Is there a gap in a chain of 4 species with biased exchange?

Each site of an infinite chain has the states |0⟩, |1⟩, |2⟩, |3⟩, and H = Σhᵢ, where hᵢ acts on 2 consecutive sites as P₁ + P₂ + P₃ + P₄ + P₅ + P₆ + P₇, with orthogonal projectors on
P₁: 3|01⟩ − |10⟩
P₂: |02⟩ − 2|20⟩
P₃: 2|03⟩ − 3|30⟩
P₄: |12⟩ − 2|21⟩
P₅: 3|13⟩ − |31⟩
P₆: 2|23⟩ − |32⟩
P₇: the span of |11⟩, |33⟩
Bound Δ, the infimum of the positive spectrum over all finite defects and domain walls between zero-energy states.

All bounds are rounded outwards (lower ones down, upper ones up). The percentage width comes from the printed bounds.

The moves conserve the counts N(1), N(2) and N(3). Up to period 3, the repeating patterns on which no term acts are 0 and 2.

Upper bounds. H maps a finite defect in such patterns only to other shapes and positions of it, and any positive level among these is at least Δ (z is the Bloch phase per step, tried at ±1). A search of hundreds of defects for low levels gave these examples:
- …000 1 000… only hops, in steps of 1. On it 10H = 10 − 3z − 3z⁻¹. At z = 1 this is 2/5.
- …000 2 000… only hops, in steps of 1. On it 5H = 5 − 2z − 2z⁻¹. At z = 1 this is 1/5.
- …000 3 000… only hops, in steps of 1. On it 13H = 13 − 6z − 6z⁻¹. At z = 1 this is 1/13.

On 3 sites, h₁+h₂ splits the strings on which it acts into connected classes:
001 010 100: [[9,−3,0], [−3,10,−3], [0,−3,1]]/10, eigenvalues 0, 7/10, 13/10
002 020 200 (and 3 more with this spectrum): [[1,−2,0], [−2,5,−2], [0,−2,4]]/5, eigenvalues 0, 3/5, 7/5
003 030 300: [[4,−6,0], [−6,13,−6], [0,−6,9]]/13, eigenvalues 0, 7/13, 19/13
011 101 110 (and 2 more with this spectrum): [[19,−3,0], [−3,10,−3], [0,−3,11]]/10, eigenvalues 7/10, 13/10, 2
012 021 102 120 201 210 (and 2 more with this spectrum): [[11,−4,−3,0,0,0], [−4,10,0,0,−4,0], [−3,0,3,−4,0,0], [0,0,−4,10,0,−4], [0,−4,0,0,17,−3], [0,0,0,−4,−3,9]]/10, eigenvalues 0, 3/5 (×2), 7/5 (×2), 2
013 031 103 130 301 310: [[234,−39,−39,0,0,0], [−39,53,0,0,−60,0], [−39,0,53,−60,0,0], [0,0,−60,207,0,−39], [0,−60,0,0,207,−39], [0,0,0,−39,−39,26]]/130, characteristic polynomial x(x − 2)(1300x² − 2600x + 567)², eigenvalues 0, 0.249 (×2), 1.75 (×2), 2
033 303 330: [[17,−6,0], [−6,13,−6], [0,−6,22]]/13, eigenvalues 7/13, 19/13, 2
111 (and 1 more with this spectrum): 2
112 121 211 (and 1 more with this spectrum): [[6,−2,0], [−2,5,−2], [0,−2,9]]/5, eigenvalues 3/5, 7/5, 2

Lower bounds. Let εₘ be the least nonzero level of m consecutive terms with open ends. Terms more than 1 apart commute, so their products are ≥ 0, and ‖h‖ ≤ 1. Squaring the block and adding its translates, as Knabe did, then gives Δ ≥ (mεₘ − 1)/(m − 1), which no length below makes positive. More flexibly, a semidefinite program makes Σᵢⱼhᵢhⱼ/(m − |i − j|) − γΣhᵢ/m + Y⊗1 − 1⊗Y ≥ 0 on the block, where Y acts on the excited states of m − 1 terms, within each class of strings that they connect. Over all translates Y cancels and only distant products are missing, so H² ≥ γH and Δ ≥ γ.
m | largest matrix | εₘ ≥ | in the class of | unknowns in Y | γ | seconds
2 | 6 | 0.2491 | 013 | 8 | fails (≈ −0.50) | 0.04
3 | 24 | 0.1002 | 0013 | 116 | fails (≈ −0.095) | 0.1
4 | 60 | 0.0554 | 00013 | 1358 | 0.0197 | 2
5 | 180 | 0.0389 | 000013 | – | not run | 0.3

What mattered at m = 4. Each version of that inequality is limited by a worst block state (uncertified), whose products at distance 0, 1, … add up to about the best γ, in units of its energy. With Y = 0 it has 25, 45, 24, 6% of its energy on successive terms, whereas Y forces equal shares.
version | % of its energy in the leading parts of h | products by distance | γ
Y = 0 | P₃: 62, P₅: 34, P₁: 4 | 1.000, −1.272, 0.023, 0.002 | none
no products beyond distance 1 | P₃: 43, P₅: 30, P₁: 27 | 1.000, −1.106 | none
full | P₁: 47, P₃: 31, P₅: 22 | 1.0000, −1.0208, 0.0333, 0.0072 | 0.0197

So 0.0197 ≤ Δ ≤ 1/13, a width of 74% of the upper bound.